One electron on the bare nuclei of C₄H₈S (SMILES C=CCCS)

The 13 nuclei of C₄H₈S are fixed by this idealized Z-matrix, in bohr and degrees:
C1
C2 C1 2.55
C3 C2 2.85 C1 124
C4 C3 2.9 C2 114 C1 110
S5 C4 3.45 C3 113 C2 70
H6 C1 2.05 C2 122 C3 0
H7 C1 2.05 C2 121 C3 180
H8 C2 2.05 C1 119 H6 180
H9 C3 2.05 C2 109 C1 −10
H10 C3 2.05 C2 109 C1 −125
H11 C4 2.05 C3 111 C2 −55
H12 C4 2.05 C3 109 C2 −170
H13 S5 2.55 C4 97 C3 −70
One nonrelativistic electron in ℝ³ has H = −½Δ − Σ Zᵢ/rᵢ in atomic units. We enclose the deepest levels of this ion, C₄H₈S⁴⁷⁺.

Bounds are rounded outwards (lower ones down, upper ones up). Percentages come from the printed numbers.

Near a nucleus Z, the other 12 attract by Φ + U₁ + U₂ + …, where the multipole Uₗ has the angular mean square (Mₗrˡ)²/(2l+1), so M₁ is the field. Its 1s level should be near e = −Z²/2 − Φ. Distances are shown rounded, but all sums use them unrounded.
S5: Φ = 6/8.68 + 6/6.36 + 6/5.30 + 6/3.45 + 1/9.75 + 1/9.93 + 1/5.97 + 1/7.05 + 1/5.61 + 1/4.59 + 1/4.52 + 1/2.55 ≈ 6.027, so e ≈ −134.027. The fields, 0.50 from C4, 0.21 from C3, 0.15 from H13, 0.15 from C2 and 8 more, combine to M₁ = 1.06; M₂ = 0.182 and M₃ = 0.055.

Cutting space into disjoint balls and their exterior, with Neumann conditions, lowers every level. For a nucleus alone in a ball of radius d, the slopes of hydrogen's regular s and p solutions at Zd give floors, in units of Z²: S (d = 1) has its first two levels above −0.501×256 and −0.126×256; C (d = 0.7) has no level under −0.522×36; H (d = 0.6) has no level under −2.557. In S5's ball the others attract by at most Σ Z/(distance − 1) ≈ 6/7.68 + 6/5.36 + 6/4.30 + 6/2.45 + 1/8.75 + 1/8.93 + 1/4.97 + 1/6.05 + 1/4.61 + 1/3.59 + 1/3.52 + 1/1.55, which rounds up to 7.8. The exterior's potential is harmonic, so it is lowest on some ball's surface. For each ball, here are that attraction, the floors under its first two levels, and the floor under the potential on its surface.
ball | others | first | second | surface
C1 | 10.4 | −29.2 | – | −19.0
C2 | 12.9 | −31.7 | – | −21.5
C3 | 13.5 | −32.3 | – | −22.1
C4 | 13.9 | −32.7 | – | −22.5
S5 | 7.8 | −136.1 | −40.1 | −23.8
H13 (the worst H) | 14.2 | −16.8 | – | −15.9
So at most one level lies under ρ = −40.1, set by S5's second level, and the ground energy is at least −136.1, against −1152 for the united atom. The balls tried give no ρ a full hartree above the 1s levels of C, so those aren't enclosed.

With that count, Temple's lower bound lies about σ²/(−40.1 − e) under the energy of a trial function with variance σ². A plain 1s has σ² ≈ M₁²/Z² + 9M₂²/2Z⁴ + 45M₃²/Z⁶. The factor 1 + Σ Uₗ(1/(lZ²) + r/((l+1)Z)), over l ≤ L, cancels those multipoles and gains about 9M₁²/4Z⁴ + 15M₂²/2Z⁶ + 525M₃²/8Z⁸.
S5: σ² ≈ 1.06²/256 + 0.182²/14564 + 0.055²/372827 ≈ 0.0044, and with every remainder bounded it is at most 0.0045, costing 0.0045/93.9 = 4.8×10⁻⁵. Polarizing gains 3.9×10⁻⁵ + 1.5×10⁻⁸ + 4.6×10⁻¹¹, and leaves σ² ≤ 2.5×10⁻⁶, 2.0×10⁻⁸, 1.1×10⁻⁸ for L = 1, 2, 3.

Temple's and Ritz's bounds take 0.1 s of interval arithmetic. The table has the level's enclosure without polarization, its widths before rounding as L grows, and the best enclosure.
level | near | L=0 | widths at L=1, 2, 3 | best | width/Φ
1 | S5 | [−134.026984, −134.026936] | 3×10⁻⁸, 2×10⁻¹⁰, 1×10⁻¹⁰ | [−134.026974876, −134.026974875] | 2×10⁻⁸%

To more digits S5's e is in [−134.0269361, −134.0269360], so level 1 lies between 3.87×10⁻⁵ and 3.89×10⁻⁵ below it. The balls' −136.1 was 1.5% too low.